Barta's bound for the XY model on a 12-site fragment of the triangular lattice

For 12 spins 1/2, H = Σ (−SᵢˣSⱼˣ − SᵢʸSⱼʸ) over 15 bonds: 1–2, 1–7, 1–8, 2–3, 2–8, 3–9, 4–10, 5–6, 5–11, 5–12, 6–7, 6–12, 7–8, 10–11, 11–12. Bound the lowest energy E with total Sᶻ = 0, and the step from E to the lowest energy with Sᶻ = 1.

Bounds are rounded outwards (lower ones down, upper ones up) unless marked “about”, and the stars' minima are rounded down. Errors and the step's range come from the printed bounds.

Every exchange element is −1/2, though the graph has odd loops, so E ≥ min Hψ/ψ for any ψ > 0 on the 924 configurations with 6 spins down. If a counts antiparallel bonds, ψ = 1 has Hψ/ψ = −0.5a. As a is at most 13 and averages 15×2×6×6/(12×11) = 90/11, −6.5 ≤ E ≤ −4.090.

Take ψ = tᵃ with t = 1.19. Exchanging an antiparallel bond's spins adds −½t^(the change in a) to the diagonal energy. The worst configuration at each a:
a | configurations | down spins of the worst | Hψ/ψ
13 | 2 | {1,3,4,6,8,11} | −½(2t⁻¹ + 8t⁻² + 2t⁻³ + t⁻⁴) ≥ −4.508
12 | 14 | {2,4,6,7,9,11} | −½(4 + 2t⁻¹ + 4t⁻² + 2t⁻³) ≥ −4.847
11 | 56 | {1,2,5,6,9,10} | −½(7 + 4t⁻¹) ≥ −5.181
10 | 146 | {2,3,6,7,10,11} | −½(2t + 8) ≥ −5.190
9 | 226 | {1…6} | −½(2t² + 2t + 5) ≥ −5.107
8 | 164 | {1,4,5,6,7,9} | −½(4t² + 2t + 2) ≥ −5.023
7 | 168 | {1,7…11} | −½(t⁴ + 4t² + 2t) ≥ −5.025
6 | 74 | {3,4,6,7,9,10} | −½(2t³ + 4t²) ≥ −4.518
5 | 42 | {1,4,7,8,9,10} | −½(t⁴ + t³ + 2t² + t) ≥ −3.857
4 | 22 | {1,2,4,6,7,8} | −½(t³ + 2t² + t) ≥ −2.854
3 | 8 | {1,2,4,7,8,10} | −½(t⁴ + 2t³) ≥ −2.688
1 | 2 | {1,2,3,7,8,9} | −½(t⁴) ≥ −1.003
So E ≥ −5.190. Raising t worsens the row a = 10, and lowering it a = 11. Numerically, those values of a hold 32% and 25% of the true state's weight.

For comparison, a star of d bonds with Sᶻ = m has its lowest level at −Δ/4 − ½√((d+1)²/4 + (Δ² − 1)m²) if |m| ≤ (d − 1)/2, where Δ = 0 is the zz coupling. Its polarized states, at Δd/4, lie higher. H is half the sum of the stars of 1, 2 and 3 bonds around every site, with the minima −2/4, −½√(1.5² − 1×0.5²) and −4/4, so E ≥ ½(−2×0.5 − 2×0.708 − 8×1) = −5.208.

The eigenvector certifies −4.71338 ≤ E ≤ −4.71337. Barta's and Rayleigh's bounds, each optimized, with parameters counted after symmetry and errors relative to that upper end:
  tᵃ (1 parameter): −5.187 (10%) and −4.504 (4.4%)
  a factor per bond (6 parameters): −5.068 (7.5%) and −4.607 (2.3%)
  + pairs at distance 2 (10 parameters): −4.819 (2.2%) and −4.677 (0.77%)
  + all pairs (21 parameters): −4.750 (0.78%) and −4.71315 (0.0047%)
Rayleigh's best t is about 1.300, and at its unrounded value Barta's bound is about −6.1.

With 5 spins down, such functions give [−4.548, −4.5267]. So by them alone the step lies between −4.548 + 4.71315 = 0.16515 and −4.5267 + 4.75 = 0.2233. That sector's eigenvector certifies [−4.52720, −4.52719], and the two eigenvectors narrow the difference to [0.18617, 0.18619].